A one-dimensional mixture of one Bose gas and two Fermi gases with contact repulsion

Spinless particles fill an infinite line, with ħ = 1, total density 1 and pair potentials λc δ(x − x′). We bound the ground-state energy per particle, E, at λ = 0.02, 0.2, 1 and 2.

Species | Density | Mass | c with A | c with B | c with C
A (boson) | 0.3 | 1 | 3 | 3 | 1
B (fermion) | 0.1 | 1 | 3 | – | 1
C (fermion) | 0.6 | 1.25 | 1 | 1 | –

Bounds on E and e(γ) are rounded outwards (lower ones down, upper ones up). Gaps come from the printed numbers.

A Lieb–Liniger gas of density n, inverse mass μ and coupling g has the energy density μn³e(γ)/2, with γ = g/(μn). Here e rises from γ at weak coupling to π²/3, and is enclosed from its integral equation, at the unrounded γ. The lowest state of any symmetry is bosonic, so this is a lower bound for any set of species that share μ and g. Split H into such pieces, where the μ's of those that hold a species add to at most its 1/mass, and the g's of those that hold a pair to at most its λc. The pieces' energies add to a lower bound. Like fermions never meet, so their coupling counts as ∞.

λ | Piece | n | μ | g | γ | e(γ) ≥ | Energy
0.02 | ABC | 1 | 0.0053 | 0.02 | 3.77 | 1.536 | 0.00407
0.02 | AB | 0.4 | 0.22 | 0.04 | 0.455 | 0.3377 | 0.00238
0.02 | B | 0.1 | 0.7747 | ∞ | ∞ | 3.289 | 0.00127
0.02 | C | 0.6 | 0.7947 | ∞ | ∞ | 3.289 | 0.28229
So E ≥ 0.2900.
0.2 | ABC | 1 | 0.053 | 0.2 | 3.77 | 1.5366 | 0.04072
0.2 | AB | 0.4 | 0.947 | 0.4 | 1.06 | 0.66624 | 0.02019
0.2 | C | 0.6 | 0.747 | ∞ | ∞ | 3.2898 | 0.26541
So E ≥ 0.3263.
1 | ABC | 1 | 0.25 | 1 | 4.00 | 1.584 | 0.1980
1 | AB | 0.4 | 0.75 | 2 | 6.67 | 2.003 | 0.0481
1 | C | 0.6 | 0.55 | ∞ | ∞ | 3.289 | 0.1954
So E ≥ 0.441.
2 | ABC | 1 | 0.43 | 2 | 4.65 | 1.709 | 0.3674
2 | AB | 0.4 | 0.567 | 4 | 17.6 | 2.661 | 0.0483
2 | B | 0.1 | 0.003 | ∞ | ∞ | 3.289 | 5×10⁻⁶
2 | C | 0.6 | 0.37 | ∞ | ∞ | 3.289 | 0.1314
So E ≥ 0.547.

From above, a group of species shares one Lieb–Liniger wavefunction, with μ averaged over its particles and g over its pairs. Groups that overlap are independent, and add the mean field λc n n′ for each two of their species.

λ | Group | n | μ | g | γ | e(γ) ≤ | Energy
0.02 | A | 0.3 | 1 | 0.06 | 0.200 | 0.1647 | 0.00222
0.02 | B | 0.1 | 1 | ∞ | ∞ | 3.290 | 0.00165
0.02 | C | 0.6 | 0.8 | ∞ | ∞ | 3.290 | 0.28426
Mean field adds 0.00660, so E ≤ 0.2948.
0.2 | A | 0.3 | 1 | 0.6 | 2.00 | 1.051 | 0.01419
0.2 | B | 0.1 | 1 | ∞ | ∞ | 3.290 | 0.00165
0.2 | C | 0.6 | 0.8 | ∞ | ∞ | 3.290 | 0.28426
Mean field adds 0.06600, so E ≤ 0.3661.
1 | AB | 0.4 | 1 | ∞ | ∞ | 3.290 | 0.1053
1 | C | 0.6 | 0.8 | ∞ | ∞ | 3.290 | 0.2843
Mean field adds 0.2400, so E ≤ 0.630.
2 | AB | 0.4 | 1 | ∞ | ∞ | 3.290 | 0.1053
2 | C | 0.6 | 0.8 | ∞ | ∞ | 3.290 | 0.2843
Mean field adds 0.4800, so E ≤ 0.870.

Method | λ = 0.02 | λ = 0.2 | λ = 1 | λ = 2
E ≥, pieces of one species (0.04 s per λ) | 0.2881 | 0.3000 | 0.317 | 0.322
E ≥, pieces of up to two species (0.05 s) | 0.2893 | 0.3190 | 0.406 | 0.480
E ≥, pieces of up to three species (0.06 s) | 0.2900 | 0.3263 | 0.441 | 0.547
E ≤, all independent | 0.2948 | 0.3661 | 0.648 | 0.983
E ≤, one group | 1.4476 | 1.4476 | 1.448 | 1.448
E ≤, all apart | 0.5690 | 0.7827 | 1.079 | 1.212
E ≤, best grouping | 0.2948 | 0.3661 | 0.630 | 0.870
best gap/upper bound | 1.6% | 11% | 30% | 37%